Building T2′ squares by hand from pair amplitudes

Example 1: nitrosomethane, in the valence orbitals of 6-31G

Nitrosomethane (CH₃NO, SMILES CN=O). Its nuclei are fixed at these points, in Å:
C 0.141 −1.088 0
N −0.494 0.204 0
O 0.23 1.173 0
H4 −0.233 −1.619 −0.876
H5 −0.233 −1.619 0.876
H6 1.234 −1.047 0
We keep 18 electrons in 15 delocalized RHF/6-31G valence orbitals, freeze 6 core electrons and leave out everything beyond the span of the intrinsic atomic orbitals (built on a minimal ANO-RCC basis). They are named by their main parts. Filled in Hartree–Fock: 1 = σ(C–N) + σ(N–O) + sp(O), 2 = σ(C–N) + σ(C–H4) + σ(C–H5) + σ(C–H6) − sp(O), 3 = σ(C–N) − σ(C–H4) − σ(C–H5) − σ(C–H6) + sp(N) + σ(N–O) − sp(O), 4 = σ(C–N) − σ(C–H4) − σ(C–H5) − sp(N) + p(O), 5 = σ(C–N) − σ(C–H6) + sp(N) − σ(N–O) + sp(O), 6 = σ(C–H4) − σ(C–H5) − πz(N–O), 7 = σ(C–H4) + σ(C–H5) − σ(C–H6) − sp(N) + σ(N–O) + p(O), 8 = σ(C–H4) − σ(C–H5) + πz(N–O), 9 = σ(C–N) − sp(N) − p(O). Empty: 10 = πz*(N–O), 11 = σ*(C–N), 12 = σ*(C–H6), 13 = σ*(C–N) + σ*(C–H4) + σ*(C–H5) − σ*(N–O), 14 = σ*(C–H4) − σ*(C–H5), 15 = σ*(C–H6) − σ*(N–O).

H is the Hamiltonian in these orbitals, defined by its integrals rounded to doubles, and E₀ is its lowest singlet energy, in this finite basis and not the continuum. Energies are in millihartree, measured from the Hartree–Fock energy, rounded to −168.73898 hartree. Hartree–Fock means the solution that our iterations reach, which need not be the lowest. Bounds are proved, rounding errors included, and other numbers are only computed. The bounds are rounded outwards, and the windows between them come from the printed numbers. A solve can stop short of its optimum, usually by under 0.1 millihartree, so two solves of the same program can differ slightly.

A lower bound L comes from a semidefinite program that writes H − L as a sum of squares, plus terms that vanish at this electron number and spin. The P, Q and G conditions supply the squares O†O in which O is a sum of terms a_p a_q (P), of terms a†_p a†_q (Q), or of terms a†_p a_q and a constant (G). The T2′ condition supplies (C + u)†(C + u) + (C + v)(C + v)†, whose three-body parts cancel. Here C is a sum of cubic terms a†_p a_q a_r, and u and v are sums of single annihilators. We use the doublet part of T2′, in which C has spin ½ and is a sum of terms E_pq a_r, where E_pq = a†_p↑ a_q↑ + a†_p↓ a_q↓. The dual program minimizes the energy over one- and two-electron density matrices that give the vanishing terms a zero mean and no allowed square a negative one. No real state need have these relaxed density matrices.

An upper bound comes from a trial state, for which we try two or more choices of orbitals and starting point, suggested by a rough solve with T2′, and keep the most promising. Apart from the bound, we compute the state's second-order perturbation correction, from a random sample of its terms if there are too many to sum.

A selected-CI trial state of about 500,000 determinants in localized orbitals gives E₀ ≤ −196.9, and second-order perturbation theory would lower its energy by 0.03. P, Q and G give E₀ ≥ −248.5, so the window between the bounds is 51.6 wide.

We try to raise that bound with squares whose cubic coefficients come from a formula. Let i and j be filled orbitals and a and b empty ones, and suppose that the ground state has the amplitude t_ij,ab on the excitation i↑ j↓ → a↑ b↓. To first order in t it is annihilated by a_a − Σ t_ij,ab E_bj a_i, and by the adjoint of a_i + Σ t_ij,ab E_jb a_a. So we make one T2′ square for each orbital, averaged over the two spins, with an adjustable scale κ. An empty orbital's has u = a_a, v = 0 and C = −κ Σ_ijb t_ij,ab E_bj a_i. A filled orbital's has u = 0, v = a_i and C = κ Σ_jab t_ij,ab E_jb a_a.

In order of the orbitals, the diagonal of the Fock matrix is f = −1545, −1106, −859, −701, −678, −653, −565, −534, −408, 132, 517, 568, 578, 601, 764. We put the Fermi level at −140, and weight each square by its orbital's distance w from that, times a common factor θ.

We compare three sources of amplitudes. One is first-order perturbation theory, t = −(ai|bj)/Δ with Δ = f_a + f_b − f_i − f_j. The others are ⟨a†_a↑ a†_b↓ a_j↓ a_i↑⟩ in the trial state, and in the relaxed density matrices of P, Q and G. Here are some large ones.
i,j → a,b | (ai|bj) | Δ | first order | trial state | relaxed
5,5 → 12,12 | 50 | 2492 | −0.020 | −0.027 | −0.032
5,5 → 15,15 | 71 | 2884 | −0.025 | −0.028 | −0.033
5,8 → 15,10 | 57 | 2108 | −0.027 | −0.027 | −0.020
6,6 → 10,10 | 80 | 1570 | −0.051 | −0.063 | −0.070
6,6 → 14,14 | 71 | 2508 | −0.028 | −0.039 | −0.044
6,8 → 10,10 | −82 | 1451 | 0.057 | 0.079 | 0.069
6,8 → 14,14 | 53 | 2389 | −0.022 | −0.032 | −0.034
7,7 → 12,12 | 57 | 2266 | −0.025 | −0.037 | −0.050
8,8 → 10,10 | 121 | 1332 | −0.091 | −0.128 | −0.147
8,8 → 14,14 | 50 | 2270 | −0.022 | −0.030 | −0.034
9,9 → 10,10 | 23 | 1080 | −0.021 | −0.049 | −0.070
9,9 → 11,11 | 39 | 1850 | −0.021 | −0.030 | −0.025

On its own, a square can raise the bound only if it has a negative mean at those relaxed density matrices. In thousandths, for one spin, its mean is α − 2βκ + γκ², where α is the orbital's particle or hole number. This is least at κ = β/γ, which we round, or set to 0 if γ < 0.05. We keep the squares whose mean is then negative. We subtract them from H with their weights θw, and bound the rest with P, Q and G. The old relaxed density matrices are still allowed there, so the gain is at most −θ Σ w × mean, which we round up.

Amplitudes from perturbation theory.
orbital | w | α | β | γ | κ | mean
1 | 1405 | 6.44 | 5.10 | 4.02 | 1.3 | −0.03
2 | 966 | 11.53 | 8.19 | 4.39 | 1.9 | −3.74
3 | 719 | 12.51 | 8.66 | 4.73 | 1.8 | −3.34
4 | 561 | 9.62 | 6.22 | 4.09 | 1.5 | 0.16
5 | 538 | 15.62 | 12.70 | 9.50 | 1.3 | −1.34
6 | 513 | 26.45 | 19.15 | 13.43 | 1.4 | −0.85
7 | 425 | 16.68 | 10.38 | 6.35 | 1.6 | −0.28
8 | 394 | 44.08 | 29.07 | 19.93 | 1.5 | 1.71
9 | 268 | 28.60 | 8.75 | 4.14 | 2.1 | 10.11
10 | 272 | 82.68 | 42.16 | 30.46 | 1.4 | 24.33
11 | 657 | 20.84 | 14.92 | 8.84 | 1.7 | −4.34
12 | 708 | 17.43 | 12.92 | 7.41 | 1.7 | −5.08
13 | 718 | 16.55 | 12.22 | 7.46 | 1.6 | −3.46
14 | 741 | 16.45 | 10.87 | 6.09 | 1.8 | −2.95
15 | 904 | 17.59 | 15.13 | 11.28 | 1.3 | −2.68
The gain is at most 20.9 θ.
θ | largest possible gain | E₀ ≥ | gain
0.1 | 2.1 | −246.6 | 1.9
0.2 | 4.2 | −244.9 | 3.6
0.4 | 8.4 | −243.0 | 5.5
0.8 | 16.8 | −265.0 | −16.5
0.6 | 12.6 | −244.5 | 4.0
0.5 | 10.5 | −243.1 | 5.4

Amplitudes from the trial state.
orbital | w | α | β | γ | κ | mean
1 | 1405 | 6.44 | 5.89 | 4.74 | 1.2 | −0.87
2 | 966 | 11.53 | 10.54 | 6.96 | 1.5 | −4.43
3 | 719 | 12.51 | 11.17 | 7.35 | 1.5 | −4.46
4 | 561 | 9.62 | 7.81 | 5.97 | 1.3 | −0.60
5 | 538 | 15.62 | 14.44 | 11.52 | 1.3 | −2.46
6 | 513 | 26.45 | 24.33 | 20.76 | 1.2 | −2.05
7 | 425 | 16.68 | 13.96 | 10.62 | 1.3 | −1.67
8 | 394 | 44.08 | 38.74 | 33.05 | 1.2 | −1.30
9 | 268 | 28.60 | 13.56 | 9.18 | 1.5 | 8.58
10 | 272 | 82.68 | 55.16 | 48.26 | 1.1 | 19.72
11 | 657 | 20.84 | 19.57 | 14.32 | 1.4 | −5.89
12 | 708 | 17.43 | 17.31 | 12.36 | 1.4 | −6.81
13 | 718 | 16.55 | 16.22 | 12.11 | 1.3 | −5.16
14 | 741 | 16.45 | 15.19 | 11.50 | 1.3 | −3.61
15 | 904 | 17.59 | 17.00 | 13.20 | 1.3 | −4.30
The gain is at most 31.7 θ.
θ | largest possible gain | E₀ ≥ | gain
0.05 | 1.6 | −247.0 | 1.5
0.1 | 3.2 | −245.5 | 3.0
0.2 | 6.4 | −242.8 | 5.7
0.4 | 12.7 | −238.9 | 9.6
0.8 | 25.4 | −307.5 | −59.0
0.6 | 19.1 | −240.2 | 8.3

Amplitudes from the relaxed density matrices.
orbital | w | α | β | γ | κ | mean
1 | 1405 | 6.44 | 8.61 | 8.40 | 1.0 | −2.38
2 | 966 | 11.53 | 23.36 | 22.92 | 1.0 | −12.27
3 | 719 | 12.51 | 22.53 | 21.94 | 1.0 | −10.61
4 | 561 | 9.62 | 12.95 | 12.80 | 1.0 | −3.48
5 | 538 | 15.62 | 21.91 | 21.66 | 1.0 | −6.54
6 | 513 | 26.45 | 33.56 | 32.67 | 1.0 | −8.00
7 | 425 | 16.68 | 22.93 | 22.60 | 1.0 | −6.58
8 | 394 | 44.08 | 48.89 | 47.31 | 1.0 | −6.39
9 | 268 | 28.60 | 25.10 | 24.30 | 1.0 | 2.70
10 | 272 | 82.68 | 70.77 | 70.03 | 1.0 | 11.17
11 | 657 | 20.84 | 34.90 | 34.55 | 1.0 | −14.41
12 | 708 | 17.43 | 31.75 | 31.41 | 1.0 | −14.66
13 | 718 | 16.55 | 28.26 | 27.85 | 1.0 | −12.12
14 | 741 | 16.45 | 27.95 | 27.54 | 1.0 | −11.91
15 | 904 | 17.59 | 26.20 | 25.89 | 1.0 | −8.92
The gain is at most 83.2 θ.
θ | largest possible gain | E₀ ≥ | gain
0.1 | 8.4 | −243.4 | 5.1
0.2 | 16.7 | −245.2 | 3.3
0.15 | 12.5 | −243.5 | 5.0
0.05 | 4.2 | −245.1 | 3.4
0.12 | 10.0 | −243.2 | 5.3
0.14 | 11.7 | −243.3 | 5.2

The best of these tries gains 9.6, with amplitudes from the trial state and θ = 0.4. If the program may instead choose any squares of the same terms E_bj a_i and E_jb a_a, with any u and v, then E₀ ≥ −223.4, a window of 26.5. With all cubic terms, E₀ ≥ −198.6, a window of 1.7.

Example 2: methanethiol with its C–S bond stretched to 3.10 Å, in 6-31G

The definitions and methods carry over from above, with every symbol now referring to this example.

Methanethiol (CH₄S, SMILES CS), with its C–S bond stretched from 1.82 to 3.10 Å. Its nuclei are fixed at these points, in Å:
C 0.063 −1.992 0
S −0.111 1.103 0
H3 0.577 −2.33 −0.895
H4 −0.959 −2.356 0
H5 0.577 −2.33 0.895
H6 1.202 1.321 0
We keep 14 electrons in 24 localized RHF/6-31G orbitals, and freeze 12 core electrons. Filled in Hartree–Fock: 1 = σ(C–S), 2 = σ(C–H3), 3 = σ(C–H4), 4 = σ(C–H5), 5 = s(S), 6 = pz(S), 7 = σ(S–H6). Empty: 8 = σ*(C–S), 9 = σ*(C–H3), 10 = σ*(C–H4), 11 = σ*(C–H5), 12 = σ*(S–H6). Outer (empty, and beyond the valence shells): 13–16 = s, px, py, pz on C; 17–20 = s, px, py, pz on S; 21 = s on H3; 22 = s on H4; 23 = s on H5; 24 = s on H6.

Energies are in millihartree, measured from the Hartree–Fock energy, rounded to −437.51031 hartree.

A selected-CI trial state of about 1 million determinants in natural orbitals gives E₀ ≤ −228.8, and second-order perturbation theory would lower its energy by 0.58. P, Q and G give E₀ ≥ −276.2, so the window between the bounds is 47.4 wide.

In order of the orbitals, the diagonal of the Fock matrix is f = −338, −749, −747, −749, −706, −345, −676, 7, 557, 560, 557, 390, 1111, 714, 793, 717, 554, 550, 631, 575, 835, 839, 835, 946. We put the Fermi level at −170, and weight each square by its orbital's distance w from that, times a common factor θ.

We compare three sources of amplitudes.
i,j → a,b | (ai|bj) | Δ | first order | trial state | relaxed
1,1 → 8,8: σ(C–S), σ(C–S) → σ*(C–S), σ*(C–S) | 137 | 690 | −0.199 | −0.355 | −0.341
1,1 → 8,9: σ(C–S), σ(C–S) → σ*(C–S), σ*(C–H3) | 8 | 1240 | −0.006 | −0.029 | −0.029
1,1 → 15,8: σ(C–S), σ(C–S) → outer py(C), σ*(C–S) | −9 | 1476 | 0.006 | −0.028 | −0.023
1,5 → 8,8: σ(C–S), s(S) → σ*(C–S), σ*(C–S) | −6 | 1058 | 0.006 | 0.039 | 0.039
3,3 → 10,10: σ(C–H4), σ(C–H4) → σ*(C–H4), σ*(C–H4) | 158 | 2614 | −0.060 | −0.082 | −0.100
5,5 → 12,12: s(S), s(S) → σ*(S–H6), σ*(S–H6) | 50 | 2192 | −0.023 | −0.031 | −0.045
6,6 → 20,20: pz(S), pz(S) → outer pz(S), outer pz(S) | 68 | 1840 | −0.037 | −0.046 | −0.047
7,5 → 12,12: σ(S–H6), s(S) → σ*(S–H6), σ*(S–H6) | −19 | 2162 | 0.009 | 0.030 | 0.030
7,7 → 12,12: σ(S–H6), σ(S–H6) → σ*(S–H6), σ*(S–H6) | 141 | 2132 | −0.066 | −0.098 | −0.108

Amplitudes from perturbation theory.
orbital | w | α | β | γ | κ | mean
1 σ(C–S) | 168 | 209.07 | 81.07 | 49.36 | 1.6 | 76.01
2 σ(C–H3) | 579 | 20.23 | 14.06 | 10.18 | 1.4 | 0.81
3 σ(C–H4) | 577 | 20.20 | 14.04 | 10.19 | 1.4 | 0.86
4 σ(C–H5) | 579 | 20.23 | 14.06 | 10.18 | 1.4 | 0.81
5 s(S) | 536 | 15.87 | 8.46 | 5.02 | 1.7 | 1.61
6 pz(S) | 175 | 36.17 | 7.94 | 5.88 | 1.4 | 25.46
7 σ(S–H6) | 506 | 18.17 | 12.95 | 9.14 | 1.4 | −0.18
8 σ*(C–S) | 177 | 221.23 | 80.05 | 48.23 | 1.7 | 88.44
9 σ*(C–H3) | 727 | 17.44 | 10.34 | 7.02 | 1.5 | 2.22
10 σ*(C–H4) | 730 | 17.04 | 10.26 | 7.01 | 1.5 | 2.03
11 σ*(C–H5) | 727 | 17.44 | 10.34 | 7.02 | 1.5 | 2.22
12 σ*(S–H6) | 560 | 19.37 | 12.33 | 7.74 | 1.6 | −0.27
13 outer s(C) | 1281 | 1.78 | 1.20 | 1.14 | 1.1 | 0.52
14 outer px(C) | 884 | 3.29 | 2.41 | 2.09 | 1.2 | 0.52
17 outer s(S) | 724 | 7.13 | 4.16 | 2.84 | 1.5 | 1.04
18 outer px(S) | 720 | 4.50 | 2.85 | 1.93 | 1.5 | 0.29
21 outer s(H3) | 1005 | 2.14 | 1.20 | 1.00 | 1.2 | 0.70
The other outer orbitals add 0.0 to −Σ w × mean.
The gain is at most 0.3 θ, and we don't try these.

Amplitudes from the trial state.
orbital | w | α | β | γ | κ | mean
1 σ(C–S) | 168 | 209.07 | 141.57 | 134.15 | 1.1 | 59.94
2 σ(C–H3) | 579 | 20.23 | 17.01 | 12.95 | 1.3 | −2.11
3 σ(C–H4) | 577 | 20.20 | 17.01 | 12.96 | 1.3 | −2.12
4 σ(C–H5) | 579 | 20.23 | 17.02 | 12.95 | 1.3 | −2.14
5 s(S) | 536 | 15.87 | 11.77 | 8.25 | 1.4 | −0.92
6 pz(S) | 175 | 36.17 | 8.71 | 6.33 | 1.4 | 24.19
7 σ(S–H6) | 506 | 18.17 | 17.65 | 14.89 | 1.2 | −2.75
8 σ*(C–S) | 177 | 221.23 | 138.21 | 130.70 | 1.1 | 75.32
9 σ*(C–H3) | 727 | 17.44 | 14.10 | 10.97 | 1.3 | −0.68
10 σ*(C–H4) | 730 | 17.04 | 13.90 | 10.80 | 1.3 | −0.85
11 σ*(C–H5) | 727 | 17.44 | 14.10 | 10.97 | 1.3 | −0.68
12 σ*(S–H6) | 560 | 19.37 | 18.26 | 15.04 | 1.2 | −2.80
13 outer s(C) | 1281 | 1.78 | 1.24 | 0.96 | 1.3 | 0.18
14 outer px(C) | 884 | 3.29 | 2.41 | 1.78 | 1.4 | 0.03
17 outer s(S) | 724 | 7.13 | 4.72 | 3.27 | 1.4 | 0.32
18 outer px(S) | 720 | 4.50 | 3.15 | 2.03 | 1.6 | −0.38
21 outer s(H3) | 1005 | 2.14 | 1.47 | 1.21 | 1.2 | 0.35
The other outer orbitals add 0.6 to −Σ w × mean.
The gain is at most 9.7 θ.
θ | largest possible gain | E₀ ≥ | gain
0.05 | 0.5 | −275.8 | 0.4
0.1 | 1.0 | −275.5 | 0.7
0.2 | 2.0 | −275.6 | 0.6
0.15 | 1.5 | −275.4 | 0.8
0.17 | 1.7 | −275.5 | 0.7
0.12 | 1.2 | −275.5 | 0.7

Amplitudes from the relaxed density matrices.
orbital | w | α | β | γ | κ | mean
1 σ(C–S) | 168 | 209.07 | 147.09 | 139.31 | 1.1 | 54.04
2 σ(C–H3) | 579 | 20.23 | 26.35 | 24.87 | 1.1 | −7.65
3 σ(C–H4) | 577 | 20.20 | 26.30 | 24.84 | 1.1 | −7.60
4 σ(C–H5) | 579 | 20.23 | 26.35 | 24.87 | 1.1 | −7.65
5 s(S) | 536 | 15.87 | 19.38 | 18.05 | 1.1 | −4.93
6 pz(S) | 175 | 36.17 | 14.11 | 13.30 | 1.1 | 21.22
7 σ(S–H6) | 506 | 18.17 | 23.50 | 22.76 | 1.0 | −6.07
8 σ*(C–S) | 177 | 221.23 | 143.97 | 136.31 | 1.1 | 69.43
9 σ*(C–H3) | 727 | 17.44 | 20.82 | 19.73 | 1.1 | −4.49
10 σ*(C–H4) | 730 | 17.04 | 20.60 | 19.53 | 1.1 | −4.65
11 σ*(C–H5) | 727 | 17.44 | 20.82 | 19.73 | 1.1 | −4.49
12 σ*(S–H6) | 560 | 19.37 | 24.53 | 23.75 | 1.0 | −5.94
13 outer s(C) | 1281 | 1.78 | 2.01 | 1.83 | 1.1 | −0.43
14 outer px(C) | 884 | 3.29 | 3.91 | 3.62 | 1.1 | −0.93
17 outer s(S) | 724 | 7.13 | 8.96 | 8.24 | 1.1 | −2.61
18 outer px(S) | 720 | 4.50 | 5.94 | 5.56 | 1.1 | −1.84
21 outer s(H3) | 1005 | 2.14 | 1.98 | 1.88 | 1.1 | 0.06
The other outer orbitals add 3.6 to −Σ w × mean.
The gain is at most 40.4 θ.
θ | largest possible gain | E₀ ≥ | gain
0.2 | 8.1 | −277.1 | −0.9
0.1 | 4.1 | −274.5 | 1.7
0.15 | 6.1 | −275.2 | 1.0
0.05 | 2.1 | −274.8 | 1.4
0.12 | 4.9 | −274.7 | 1.5
0.08 | 3.3 | −274.5 | 1.7

The best of these tries gains 1.7, with amplitudes from the relaxed density matrices and θ = 0.1. If the program may instead choose any squares of the same terms E_bj a_i and E_jb a_a, with any u and v, then E₀ ≥ −265.1, a window of 36.3. With all cubic terms, E₀ ≥ −230.8, a window of 2.0.

Example 3: hydrazoic acid with its N2–N3 bond stretched to 1.30 Å, in 6-31G

The definitions and methods carry over from above, with every symbol now referring to this example.

Hydrazoic acid (HN₃, SMILES N=[N+]=[N-], with its heavy atoms numbered from the left), with its N2–N3 bond stretched from 1.12 to 1.30 Å. Its nuclei are fixed at these points, in Å:
N1 0.134 −1.13 0
N2 −0.045 0.043 0
N3 0.001 1.342 0
H −0.625 −1.788 0
We keep 16 electrons in 26 delocalized RHF/6-31G orbitals, and freeze 6 core electrons. They are named by their main parts. Filled in Hartree–Fock: 1 = σ(N1–N2) + σ(N2–N3), 2 = σ(N1–N2) + σ(N1–H) − σ(N2–N3) − s(N3), 3 = σ(N1–N2) − σ(N1–H), 4 = sp(N1) + π(N2–N3) + s(N3), 5 = πz(N1–N2) + πz(N2–N3), 6 = sp(N1) + σ(N2–N3) + π(N2–N3) − s(N3), 7 = sp(N1) − σ(N1–H) − π(N2–N3), 8 = πz(N1–N2) − πz(N2–N3). Empty: 9 = π*(N2–N3), 10 = πz*(N1–N2–N3), 11 = σ*(N1–N2) + σ*(N1–H) − σ*(N2–N3), 12 = σ*(N1–H) + σ*(N2–N3), 13 = σ*(N1–N2) + σ*(N2–N3). Outer (empty, and beyond the valence shells): 14–17 = s, px, py, pz on N1; 18–21 = s, px, py, pz on N2; 22–25 = s, px, py, pz on N3; 26 = s on H.

Energies are in millihartree, measured from the Hartree–Fock energy, rounded to −163.67529 hartree.

A selected-CI trial state of about 1 million determinants in localized orbitals gives E₀ ≤ −404.7, and second-order perturbation theory would lower its energy by 5.2. P, Q and G give E₀ ≥ −523.1, so the window between the bounds is 118.4 wide.

In order of the orbitals, the diagonal of the Fock matrix is f = −1489, −1258, −889, −696, −675, −649, −419, −400, 120, 163, 408, 592, 1019, 1332, 1027, 838, 918, 1183, 962, 1468, 947, 1217, 960, 863, 956, 830. We put the Fermi level at −140, and weight each square by its orbital's distance w from that, times a common factor θ.

We compare three sources of amplitudes.
i,j → a,b | (ai|bj) | Δ | first order | trial state | relaxed
3,3 → 12,12 | 101 | 2962 | −0.034 | −0.041 | −0.054
4,4 → 9,9 | 87 | 1632 | −0.053 | −0.057 | −0.074
4,5 → 9,10 | −71 | 1654 | 0.043 | 0.038 | 0.050
5,5 → 10,10 | 130 | 1676 | −0.078 | −0.068 | −0.085
6,6 → 9,9 | 55 | 1538 | −0.036 | −0.037 | −0.043
7,8 → 9,10 | −99 | 1102 | 0.090 | 0.106 | 0.136
8,7 → 9,10 | −9 | 1102 | 0.008 | 0.035 | 0.058
8,8 → 10,10 | 130 | 1126 | −0.115 | −0.129 | −0.156

Amplitudes from perturbation theory.
orbital | w | α | β | γ | κ | mean
1 | 1349 | 11.96 | 10.45 | 7.32 | 1.4 | −2.95
2 | 1118 | 15.09 | 14.47 | 11.31 | 1.3 | −3.42
3 | 749 | 19.94 | 18.61 | 13.72 | 1.4 | −5.28
4 | 556 | 30.75 | 24.51 | 19.36 | 1.3 | −0.26
5 | 535 | 35.41 | 26.49 | 22.68 | 1.2 | 4.49
6 | 509 | 28.78 | 25.24 | 21.41 | 1.2 | −0.97
7 | 279 | 101.99 | 56.83 | 47.77 | 1.2 | 34.39
8 | 260 | 105.18 | 54.18 | 44.67 | 1.2 | 39.47
9 | 260 | 110.45 | 66.40 | 55.40 | 1.2 | 30.87
10 | 303 | 106.10 | 68.36 | 56.52 | 1.2 | 23.42
11 | 548 | 31.34 | 23.58 | 18.95 | 1.2 | 2.04
12 | 732 | 20.63 | 16.28 | 13.09 | 1.2 | 0.41
13 | 1159 | 14.87 | 12.90 | 9.98 | 1.3 | −1.80
14 | 1472 | 4.40 | 3.03 | 2.39 | 1.3 | 0.56
15 | 1167 | 6.07 | 4.57 | 4.15 | 1.1 | 1.04
26 | 970 | 2.20 | 1.24 | 1.02 | 1.2 | 0.69
The other outer orbitals add 0.0 to −Σ w × mean.
The gain is at most 14.5 θ.
θ | largest possible gain | E₀ ≥ | gain
0.08 | 1.2 | −522.1 | 1.0
0.16 | 2.4 | −521.4 | 1.7
0.32 | 4.7 | −521.5 | 1.6
0.24 | 3.5 | −521.2 | 1.9
0.28 | 4.1 | −521.3 | 1.8
0.2 | 2.9 | −521.2 | 1.9

Amplitudes from the trial state.
orbital | w | α | β | γ | κ | mean
1 | 1349 | 11.96 | 11.48 | 7.29 | 1.6 | −6.11
2 | 1118 | 15.09 | 15.12 | 10.29 | 1.5 | −7.12
3 | 749 | 19.94 | 19.55 | 12.98 | 1.5 | −9.50
4 | 556 | 30.75 | 25.28 | 17.37 | 1.5 | −6.01
5 | 535 | 35.41 | 25.54 | 18.12 | 1.4 | −0.59
6 | 509 | 28.78 | 24.82 | 17.85 | 1.4 | −5.73
7 | 279 | 101.99 | 61.85 | 48.94 | 1.3 | 23.89
8 | 260 | 105.18 | 59.78 | 47.04 | 1.3 | 29.25
9 | 260 | 110.45 | 71.70 | 56.67 | 1.3 | 19.80
10 | 303 | 106.10 | 72.49 | 56.10 | 1.3 | 12.44
11 | 548 | 31.34 | 24.57 | 17.23 | 1.4 | −3.69
12 | 732 | 20.63 | 16.97 | 12.15 | 1.4 | −3.07
13 | 1159 | 14.87 | 13.27 | 8.91 | 1.5 | −4.89
14 | 1472 | 4.40 | 3.12 | 2.07 | 1.5 | −0.30
15 | 1167 | 6.07 | 4.49 | 3.29 | 1.4 | −0.05
26 | 970 | 2.20 | 1.19 | 0.76 | 1.6 | 0.34
The other outer orbitals add 1.8 to −Σ w × mean.
The gain is at most 42.2 θ.
θ | largest possible gain | E₀ ≥ | gain
0.2 | 8.5 | −517.0 | 6.1
0.4 | 16.9 | −518.8 | 4.3
0.3 | 12.7 | −516.4 | 6.7
0.35 | 14.8 | −517.2 | 5.9
0.25 | 10.6 | −516.4 | 6.7
0.28 | 11.9 | −516.4 | 6.7

Amplitudes from the relaxed density matrices.
orbital | w | α | β | γ | κ | mean
1 | 1349 | 11.96 | 23.71 | 22.48 | 1.1 | −13.00
2 | 1118 | 15.09 | 27.53 | 26.40 | 1.0 | −13.57
3 | 749 | 19.94 | 34.83 | 33.34 | 1.0 | −16.38
4 | 556 | 30.75 | 41.99 | 39.53 | 1.1 | −13.80
5 | 535 | 35.41 | 39.59 | 37.28 | 1.1 | −6.58
6 | 509 | 28.78 | 39.63 | 38.59 | 1.0 | −11.89
7 | 279 | 101.99 | 82.47 | 80.15 | 1.0 | 17.20
8 | 260 | 105.18 | 81.05 | 78.78 | 1.0 | 21.86
9 | 260 | 110.45 | 96.37 | 94.04 | 1.0 | 11.75
10 | 303 | 106.10 | 98.92 | 96.48 | 1.0 | 4.74
11 | 548 | 31.34 | 41.52 | 40.43 | 1.0 | −11.27
12 | 732 | 20.63 | 28.06 | 27.23 | 1.0 | −8.26
13 | 1159 | 14.87 | 23.84 | 22.97 | 1.0 | −9.84
14 | 1472 | 4.40 | 6.07 | 5.75 | 1.1 | −2.00
15 | 1167 | 6.07 | 7.18 | 6.76 | 1.1 | −1.55
26 | 970 | 2.20 | 2.50 | 2.36 | 1.1 | −0.44
The other outer orbitals add 20.8 to −Σ w × mean.
The gain is at most 111.9 θ.
θ | largest possible gain | E₀ ≥ | gain
0.05 | 5.6 | −518.6 | 4.5
0.1 | 11.2 | −516.8 | 6.3
0.2 | 22.4 | −521.0 | 2.1
0.15 | 16.8 | −517.6 | 5.5
0.12 | 13.5 | −516.8 | 6.3
0.08 | 9.0 | −517.2 | 5.9

The best of these tries gains 6.7, with amplitudes from the trial state and θ = 0.3. If the program may instead choose any squares of the same terms E_bj a_i and E_jb a_a, with any u and v, then E₀ ≥ −491.8, a window of 87.1. With all cubic terms, E₀ ≥ −415.6, a window of 10.9.